Three electrons on a ring with a barrier

Three electrons (ħ = m = 1) move in the continuum on a ring of circumference 12, with −6 ≤ x ≤ 6, in the potential v(x) = 0.5χ[−0.5, 0.5], where χ is 1 on its interval and 0 elsewhere. They have the softened Coulomb repulsion w(r) = 0.5/√(r² + 1) along the chord r = (12/π)|sin(πΔx/12)|. E is the lowest doublet without flux. What does a flux Φ of half a quantum do?

Bounds, including those on w and one-electron levels, are rounded outwards (lower ones down, upper ones up). Gaps come from the printed numbers.

The lowest one-electron levels are:
Φ | orbital | free wavenumber | energy to first order in v | certified at least
0 | 1 | 0 | 0 + 0.042 | 0.021
0 | 2, 3 | ±(1/6)π | 0.137 + 0.042 ± 0.040 | 0.138, 0.208
0 | 4, 5 | ±(1/3)π | 0.548 + 0.042 ± 0.034 | 0.554, 0.628
½ | 1, 2 | ±(1/12)π | 0.034 + 0.042 ± 0.041 | 0.034, 0.088
½ | 3, 4 | ±(1/4)π | 0.308 + 0.042 ± 0.038 | 0.312, 0.386
Dropping w gives E ≥ 2 × 0.021 + 0.138 = 0.180, and w ≥ w(12/π) ≥ 0.126 for each of three pairs raises that to 0.558.

A preliminary trial state gives E ≤ 0.78. Bazley's inequality w ≥ P[P(w + c)⁻¹P]⁻¹P − c holds for any projection P and shift c > 0. If P keeps the orbital products with energy under the cutoff 0.78 + 3c, all others stay at or above 0.78, and a finite matrix gives the bound. Projected singly, the pairs in the orbitals (1,1,2), even or odd under exchange, would trade means for harmonic means:
pair | number | ⟨w⟩ | 1/⟨1/(w + 0.2)⟩ − 0.2
(1,1) even | 1 | 0.240 | 0.214
(1,2) odd | 1.5 | 0.226 − 0.072 ≈ 0.154 | 0.150
(1,2) even | 0.5 | 0.226 + 0.072 ≈ 0.298 | 0.272
First order is about 0.180 + 0.240 + 1.5 × 0.154 + 0.5 × 0.298 ≈ 0.800. The cutoff 1.38 keeps 36 doublets and gives 0.766. The best trial state's main configurations in the first eight orbitals have these uncertified weights.
orbitals | energy | in that matrix's lowest state | in the best trial state
(1,1,2) | 2 × 0.021 + 0.138 = 0.180 | 0.9315 | 0.9268
(1,2,3) | 0.021 + 0.138 + 0.208 = 0.367 | 0.0324 | 0.0330
(2,3,3) | 0.138 + 2 × 0.208 = 0.554 | 0.0200 | 0.0210
(1,2,5) | 0.021 + 0.138 + 0.628 = 0.787 | 0.0055 | 0.0063
(1,3,4) | 0.021 + 0.208 + 0.554 = 0.783 | 0.0056 | 0.0062
(1,1,4) | 2 × 0.021 + 0.554 = 0.596 | 0.0035 | 0.0037
(2,4,4) | 0.138 + 2 × 0.554 = 1.246 | 0.0007 | 0.0008
all others | – | 0.0008 | 0.0022

Rayleigh–Ritz gives upper bounds, and gaps are relative to w's effect, 0.590.
c | cutoff | states | lower | upper | gap | time
0.2 | 1.38 | 36 | 0.7669 | 0.7715 | 0.78% | 30 ms
0.7 | 2.88 | 126 | 0.76954 | 0.76992 | 0.064% | 40 ms
1.5 | 5.28 | 318 | 0.769776 | 0.769833 | 0.0097% | 80 ms
3 | 9.78 | 836 | 0.7698122 | 0.7698194 | 0.0012% | 0.42 s
At the fixed cutoff 5.28, c = 0.075 gives 0.769572, c = 0.75 gives 0.769738, c = 1.5 gives 0.769776 and c = 1.65 gives only the omitted states' 5.28 − 3 × 1.65 = 0.33. Altogether 0.7698122 ≤ E ≤ 0.7698194.

The same method encloses the other states.
state | bound without w | main orbitals and weight | lower | upper | minus E
lowest quartet at Φ = 0 | 0.367 | (1,2,3), over 99% | 0.8661073 | 0.8661153 | [0.0962879, 0.0963031]
lowest doublet at Φ = ½ | 0.156 | (1,1,2), 93% | 0.7471912 | 0.7471989 | [−0.0226282, −0.0226133]
lowest quartet at Φ = ½ | 0.434 | (1,2,3), 99% | 0.9313098 | 0.9313161 | [0.1614904, 0.1615039]
The flux lowers the ground state by between 0.0226133 and 0.0226282. The ground state is a doublet at both fluxes.

Other repulsions give:
w | ground state at Φ = 0 | at Φ = ½ | shift
0.05/√(r² + 1) | doublet [0.24306, 0.24307] | doublet [0.21962, 0.21964] | [−0.02345, −0.02342]
0.125/√(r² + 1) | doublet [0.33417, 0.33418] | doublet [0.31098, 0.31100] | [−0.02320, −0.02317]
0.25/√(r² + 1) | doublet [0.48280, 0.48282] | doublet [0.45994, 0.45996] | [−0.02288, −0.02284]
0.75/√(r² + 1) | doublet [1.04570, 1.04574] | doublet [1.02283, 1.02287] | [−0.02291, −0.02283]